Vibrational levels v = 0 to 6 of ²⁰⁵Tl¹⁹F

The ¹Σ⁺ state of ²⁰⁵Tl¹⁹F, not rotating, is modelled in cm⁻¹ on the whole line by

H = −2.482 d²/dx² + V, V = 23030y² + 400y³ + 2400y⁴ − 500y⁵, y = 1 − e⁻ˣ < 1.

Here x = 1.6(r − 2.099) for a bond length r in Å, and the reduced mass 17.387 u gives the kinetic coefficient K = 2.482. V was fitted to CCSD(T)/def2-TZVPP energies from 1.89 to 2.48 Å (rms error 3 cm⁻¹ about its unrounded minimum) and made to keep a single well outside that range; the rounded numbers define H.

Enclose the eigenvalues E₀ < … < E₆. Could a single Morse curve have these 7 levels? All claims are about this model, not about experiment.

Bounds, including derived ones and any figure marked "at least", are rounded outwards (lower ones down, upper ones up). Unless stated otherwise, widths and differences come from the printed numbers.

A lower bound on E₆ from a trial function needs one on E₇ first. The Morse curve M = 23400(y + 0.0006)² − 16 lies under V, since V − M ≈ 15.99 − 28.08y − 370y² + 400y³ + 2400y⁴ − 500y⁵ is never negative for y ≤ 1 (Sturm's theorem). Its levels, 482.2801(v + ½) − 2.482(v + ½)² − 16, are lower bounds by the min–max principle: E₀ ≥ 224.5, E₁ ≥ 701.8, E₂ ≥ 1174.1, E₃ ≥ 1641.5, E₄ ≥ 2103.9, E₅ ≥ 2561.4, E₆ ≥ 3013.9 and E₇ ≥ 3461.4.

As trial functions take φ_v = exp(−(96.55 − v)x − 97e⁻ˣ) L_v^(193.1 − 2v)(194e⁻ˣ), with L a Laguerre polynomial. They are the eigenfunctions of a Morse curve close to 23353(y + 0.000515)², and their mean energies ε and variances σ² are rational. Kato's inequalities, ε − σ²/(β − ε) ≤ E_v ≤ ε + σ²/(ε − α) for E_(v−1) ≤ α < ε < β ≤ E_(v+1), pass each level's best bound so far to its neighbour. Going down, the first step is 3021.4248 − 36.55/(3461.4 − 3021.4248) for E₆. Going up from E₀ ≤ 238.674, the first step is 712.7646 + 11.39/474.0906 for E₁.

v | ε | σ² | lower | upper
0 | 238.6734 | 5.306 | 238.662 | 238.674
1 | 712.7646 | 11.39 | 712.740 | 712.789
2 | 1182.7584 | 15.90 | 1182.724 | 1182.793
3 | 1648.6379 | 17.27 | 1648.600 | 1648.675
4 | 2110.3863 | 17.38 | 2110.348 | 2110.424
5 | 2567.9873 | 21.25 | 2567.940 | 2568.034
6 | 3021.4248 | 36.55 | 3021.341 | 3021.506

Lehmann's method uses all functions at once: if (H − λ)(H − 3461.4) is negative on a j-dimensional space, at least j levels lie between λ and 3461.4, and as at most 7 lie below that, E_(7−j) > λ. Take exp(−(90.55 + k)x − 97e⁻ˣ) for k = 0, …, N − 1, which span φ₀ to φ₆ at N = 7. With Ritz values from above, the widths for some of the levels, in parts per million of the fundamental (474.1 cm⁻¹), are as follows. The first row is the table above, and the others are taken before rounding. Only the first row's time includes optimizing the exponents.

functions | E₀ | E₁ | E₃ | E₄ | E₅ | E₆ | time
one each | 25 | 100 | 160 | 160 | 200 | 350 | 700 ms
N = 7 | <0.001 | 0.027 | 1.2 | 16 | 33 | 140 | 8 ms
N = 11 | <0.001 | <0.001 | <0.001 | <0.001 | 0.0076 | 3.6 | 10 ms
N = 15 | <0.001 | <0.001 | <0.001 | <0.001 | <0.001 | <0.001 | 20 ms

For v = 3 and 4, ε is provably below E_v (by up to 0.00069), so the mean alone would have been a false upper bound. The best of these enclosures for ²⁰⁵Tl¹⁹F, rounded outwards, are:

v | E_v | E_v − 2E_(v−1) + E_(v−2)
0 | [238.66569, 238.66570] | –
1 | [712.75722, 712.75723] | –
2 | [1182.75504, 1182.75505] | [−4.09373, −4.09369]
3 | [1648.63837, 1648.63838] | [−4.11451, −4.11447]
4 | [2110.38699, 2110.38700] | [−4.13473, −4.13469]
5 | [2567.98118, 2567.98119] | [−4.15445, −4.15441]
6 | [3021.40173, 3021.40174] | [−4.17366, −4.17362]

A Morse spectrum has equal second differences, so these levels are not one. Extrapolating it from the lowest three gives 15E₂ − 24E₁ + 10E₀ for v = 6. That lies in [3021.80898, 3021.80947], and is too high by at least 0.40 cm⁻¹.

Gaps and ratios use the printed bounds unless stated. Intermediate decimals and uncertified values are each rounded from full precision.